The lowest σ level of LiH³⁺ at R = 0.24, by local energies

In atomic units and in the 3D continuum, one electron has h = −∇²/2 − 3/r₁ − 1/r₂, with the two centres fixed 0.24 apart. Bound its lowest energy E.

Final and intermediate bounds are rounded outwards (lower ones down, upper ones up), with their coefficients and those of P rounded in the safe direction. Gaps come from the printed bounds.

1. The united atom. Giving the centres 3/4 and 1/4 of the kinetic energy makes h an average of two atoms of charge 4: E ≥ −4²/2 = −8.

2. Separation. Put ξ = (r₁ + r₂)/0.24, η = (r₂ − r₁)/0.24, x = (1 − η)/2 and ψ = (ξ + c)^σ·e^(βη − pξ)P(x), with σ = 0.96/(2p) − 1. Then hψ/ψ + 2p²/0.24² = (GP/P − f)/(2r₁r₂), where y = 1/(ξ + c),
f = σ[2pc + σ + 1 − 2(p(c² − 1) + cσ)y + (σ − 1)(c² − 1)y²] and GP = x(1 − x)(4(p² − β²)P + 4βP′ − P″) + (1 − 2x)((2β − 0.48)P − P′).
By Barta's inequality, P > 0 and GP ≥ P·max f prove that h is at least −2p²/R², with R the distance between the centres. P comes from the power series, and a polynomial is nonnegative on [0, 1] if its coefficients' running sums are.
At p = 0.4579, σ = 0.96/0.9158 − 1 ≈ 0.048264, and c = 0.966 gives f ≤ 0.09330 − 0.00154y + 0.00308y² ≤ 0.09332 for 0 < y ≤ 1/1.966.
With β = 0.2, P = 1 − 0.174x + 0.095x² has GP − 0.09332P = 0.00068 + 0.00164732x + 0.02011296264x² + 0.04576751316x³ − 0.0644755158x⁴, with running sums 0.00068, 0.00232732, 0.02244028264, 0.0682077958, 0.00373228.
So E ≥ −2·0.4579²/0.24² ≥ −7.2803.
At p = 0.4568, σ = 0.96/0.9136 − 1 ≈ 0.050788, and c = 0.964 gives f ≤ 0.09810 − 0.00169y + 0.00341y² ≤ 0.09813 for 0 < y ≤ 1/1.964.
With β = 0.25, P = 1 − 0.0782x + 0.079x² + 0.0085x³ + 0.0036x⁴ has GP − 0.09813P = 0.00007 + 0.000174726x + 0.000269970128x² − 0.000014773288x³ + 0.01905985232x⁴ − 0.017408858304x⁵ − 0.002104793856x⁶, with running sums 0.00007, 0.000244726, 0.000514696128, 0.00049992284, 0.01955977516, 0.002150916856, 0.000046123.
So E ≥ −2·0.4568²/0.24² ≥ −7.2454.

3. A trial state. Take e^(−0.44ξ)Y with Y = 1 + 0.25η + 0.06η². The volume element is (ξ² − η²)dξ dη. So for charges Z₁ and Z₂ and a decay rate w in ξ, ⟨h⟩ = 2⟨w²(ξ² − 1) + (1 − η²)Y′²/Y² − R(Z₁ + Z₂)ξ − R(Z₁ − Z₂)η⟩/(R²⟨ξ² − η²⟩), with separate averages over ξ and η. The weight e^(−0.88ξ) on ξ > 1 gives ⟨ξ⟩ = 47/22 and ⟨ξ²⟩ = 1417/242. Also
Y² = 1 + 0.5η + 0.1825η² + 0.03η³ + 0.0036η⁴ and (1 − η²)Y′² = 0.0625 + 0.06η − 0.0481η² − 0.06η³ − 0.0144η⁴.
The weight Y² has mean about 1.061553 on |η| < 1, and gives ⟨η⟩ ≈ 0.162655, ⟨η²⟩ ≈ 0.348873 and ⟨(1 − η²)Y′²/Y²⟩ = 6538/159233. So
⟨h⟩ ≈ 2(0.44²·4.85537 + 0.0410593 − 0.96·2.13636 − 0.48·0.162655)/(0.24²(5.85537 − 0.348873)), and ⟨h⟩ ≤ −7.2384.

Result: −7.2454 ≤ E ≤ −7.2384. Relative to the trial state's total binding, 7.2384, the gaps are 10.5% (united atom), 0.58% (P of degree 2) and 0.097% (P of degree 4). Numerical separation gives −7.2398 (uncertified), 0.0056 above the lower bound and 0.0014 below the upper. At p = 0.4568, the best functions of ξ and η would have max f ≈ 0.097958 and min GP/P ≈ 0.098832 (uncertified), where the proof has 0.09813 for both.
With the centres' own energy 3/0.24, the total lies between 5.2546 and 5.2616, at least 9.7546 above the separated limit −9/2.

Second case. One electron has h = −∇²/2 − 3/r₁ − 1/r₂, with the two centres fixed 0.41 apart.

1. The united atom. As in the last case.

2. Separation. Put ξ = (r₁ + r₂)/0.41, η = (r₂ − r₁)/0.41, x = (1 − η)/2 and ψ = (ξ + c)^σ·e^(βη − pξ)P(x), with σ = 1.64/(2p) − 1. Then hψ/ψ + 2p²/0.41² = (GP/P − f)/(2r₁r₂), where y = 1/(ξ + c),
f = σ[2pc + σ + 1 − 2(p(c² − 1) + cσ)y + (σ − 1)(c² − 1)y²] and GP = x(1 − x)(4(p² − β²)P + 4βP′ − P″) + (1 − 2x)((2β − 0.82)P − P′).
At p = 0.756, σ = 1.64/1.512 − 1 ≈ 0.084656, and c = 0.96 gives f ≤ 0.2148 − 0.0037y + 0.0061y² ≤ 0.2148 for 0 < y ≤ 1/1.96.
With β = 0.4, P = 1 − 0.24x + 0.22x² has GP − 0.2148P = 0.0052 − 0.001504x + 0.30552544x² + 0.06202624x³ − 0.36215168x⁴, with running sums 0.0052, 0.003696, 0.30922144, 0.37124768, 0.009096.
So E ≥ −2·0.756²/0.41² ≥ −6.8000.
At p = 0.7473, σ = 1.64/1.4946 − 1 ≈ 0.097284, and c = 0.95 gives f ≤ 0.24488 − 0.00380y + 0.00857y² ≤ 0.24519 for 0 < y ≤ 1/1.95.
With β = 0.3, P = 1 − 0.4652x + 0.2604x² − 0.0362x³ + 0.0188x⁴ has GP − 0.24519P = 0.00001 − 0.000004452x + 0.000042038768x² + 0.000586316496x³ + 0.016108699144x⁴ + 0.0210926038x⁵ − 0.035227988208x⁶, with running sums 0.00001, 0.000005548, 0.000047586768, 0.000633903264, 0.016742602408, 0.037835206208, 0.002607218.
So E ≥ −2·0.7473²/0.41² ≥ −6.6444.

3. A trial state. Take e^(−0.72ξ)Y with Y = 1 + 0.45η + 0.16η². The weight e^(−1.44ξ) on ξ > 1 gives ⟨ξ⟩ = 61/36 and ⟨ξ²⟩ = 2173/648. Also
Y² = 1 + 0.9η + 0.5225η² + 0.144η³ + 0.0256η⁴ and (1 − η²)Y′² = 0.2025 + 0.288η − 0.1001η² − 0.288η³ − 0.1024η⁴.
The weight Y² has mean about 1.179287 on |η| < 1, and gives ⟨η⟩ ≈ 0.278813, ⟨η²⟩ = 20155/53837 and ⟨(1 − η²)Y′²/Y²⟩ ≈ 0.126054. So
⟨h⟩ ≈ 2(0.72²·2.3534 + 0.126054 − 1.64·1.69444 − 0.82·0.278813)/(0.41²(3.35340 − 0.374371)), and ⟨h⟩ ≤ −6.6355.

Result: −6.6444 ≤ E ≤ −6.6355. Relative to the trial state's total binding, 6.6355, the gaps are 20.6% (united atom), 2.5% (P of degree 2) and 0.13% (P of degree 4). Numerical separation gives −6.6372 (uncertified). At p = 0.7473, the best functions of ξ and η would have max f ≈ 0.244773 and min GP/P ≈ 0.246560 (uncertified), where the proof has 0.24519 for both.
With the centres' own energy 3/0.41, the total lies between 0.6726 and 0.6816, at least 5.1726 above the separated limit −9/2.

Third case. One electron has h = −∇²/2 − 3/r₁ − 1/r₂, with the two centres fixed 0.69 apart.

1. The united atom. As in the last case.

2. Separation. Put ξ = (r₁ + r₂)/0.69, η = (r₂ − r₁)/0.69, x = (1 − η)/2 and ψ = (ξ + c)^σ·e^(βη − pξ)P(x), with σ = 2.76/(2p) − 1. Then hψ/ψ + 2p²/0.69² = (GP/P − f)/(2r₁r₂), where y = 1/(ξ + c),
f = σ[2pc + σ + 1 − 2(p(c² − 1) + cσ)y + (σ − 1)(c² − 1)y²] and GP = x(1 − x)(4(p² − β²)P + 4βP′ − P″) + (1 − 2x)((2β − 1.38)P − P′).
At p = 1.23, σ = 2.76/2.46 − 1 ≈ 0.12195, and c = 0.96 gives f ≤ 0.425 − 0.005y + 0.009y² ≤ 0.425 for 0 < y ≤ 1/1.96.
With β = 0.6, P = 1 − 0.61x + 0.66x² has GP − 0.425P = 0.005 + 0.01665x + 0.548424x² + 2.926332x³ − 3.043656x⁴, with running sums 0.005, 0.02165, 0.570074, 3.496406, 0.45275.
So E ≥ −2·1.23²/0.69² = −3362/529 ≥ −6.3554.
At p = 1.205, σ = 2.76/2.41 − 1 ≈ 0.14523, and c = 0.95 gives f ≤ 0.4989 − 0.0059y + 0.0122y² ≤ 0.4991 for 0 < y ≤ 1/1.95.
With β = 0.7, P = 1 − 0.48x + 0.43x² + 0.05x³ has GP − 0.4991P = 0.0009 + 0.014068x − 0.000001x² + 2.072616x³ − 1.884278x⁴ − 0.192405x⁵, with running sums 0.0009, 0.014968, 0.014967, 2.087583, 0.203305, 0.0109.
So E ≥ −2·1.205²/0.69² ≥ −6.0997.
At p = 1.193, σ = 2.76/2.386 − 1 ≈ 0.15675, and c = 0.946 gives f ≤ 0.5352 − 0.0071y + 0.0139y² ≤ 0.5353 for 0 < y ≤ 1/1.946.
With β = 0.6, P = 1 − 0.716x + 0.493x² − 0.096x³ + 0.073x⁴ has GP − 0.5353P = 0.0007 + 0.0027508x − 0.001744036x² + 0.010420964x³ + 0.260208456x⁴ + 0.044236324x⁵ − 0.310468708x⁶, with running sums 0.0007, 0.0034508, 0.001706764, 0.012127728, 0.272336184, 0.316572508, 0.0061038.
So E ≥ −2·1.193²/0.69² ≥ −5.9788.
At p = 1.1908, σ = 2.76/2.3816 − 1 ≈ 0.15888, and c = 0.945 gives f ≤ 0.54172 − 0.00723y + 0.01430y² ≤ 0.54179 for 0 < y ≤ 1/1.945.
With β = 0.5, P = 1 − 0.9218x + 0.6486x² − 0.2164x³ + 0.0962x⁴ − 0.0121x⁵ + 0.0081x⁶ has GP − 0.54179P = 0.00001 + 0.000124582x + 0.000073737392x² + 0.000549302624x³ + 0.0000637476x⁴ − 0.000461339144x⁵ + 0.035757890952x⁶ + 0.003330774912x⁷ − 0.037843350336x⁸, with running sums 0.00001, 0.000134582, 0.000208319392, 0.000757622016, 0.000821369616, 0.000360030472, 0.036117921424, 0.039448696336, 0.001605346.
So E ≥ −2·1.1908²/0.69² ≥ −5.9568.

3. A trial state. Take e^(−1.13ξ)Y with Y = 1 + 0.9η + 0.5η². The weight e^(−2.26ξ) on ξ > 1 gives ⟨ξ⟩ = 163/113 and ⟨ξ²⟩ = 29069/12769. Also
Y² = 1 + 1.8η + 1.81η² + 0.9η³ + 0.25η⁴ and (1 − η²)Y′² = 0.81 + 1.8η + 0.19η² − 1.8η³ − η⁴.
The weight Y² has mean 124/75 on |η| < 1, and gives ⟨η⟩ = 117/248, ⟨η²⟩ = 1919/4340 and ⟨(1 − η²)Y′²/Y²⟩ = 101/248. So
⟨h⟩ ≈ 2(1.13²·1.27653 + 0.407258 − 2.76·1.44248 − 1.38·0.471774)/(0.69²(2.27653 − 0.442166)), and ⟨h⟩ ≤ −5.9427.

Result: −5.9568 ≤ E ≤ −5.9427. Relative to the trial state's total binding, 5.9427, the gaps are 34.6% (united atom), 6.9% (P of degree 2), 2.6% (P of degree 3), 0.61% (P of degree 4) and 0.24% (P of degree 6). Numerical separation gives −5.9540 (uncertified). At p = 1.1908, the best functions of ξ and η would have max f ≈ 0.541311 and min GP/P ≈ 0.542527 (uncertified), where the proof has 0.54179 for both.
With the centres' own energy 3/0.69, the total lies between −1.6090 and −1.5948, at least 2.891 above the separated limit −9/2.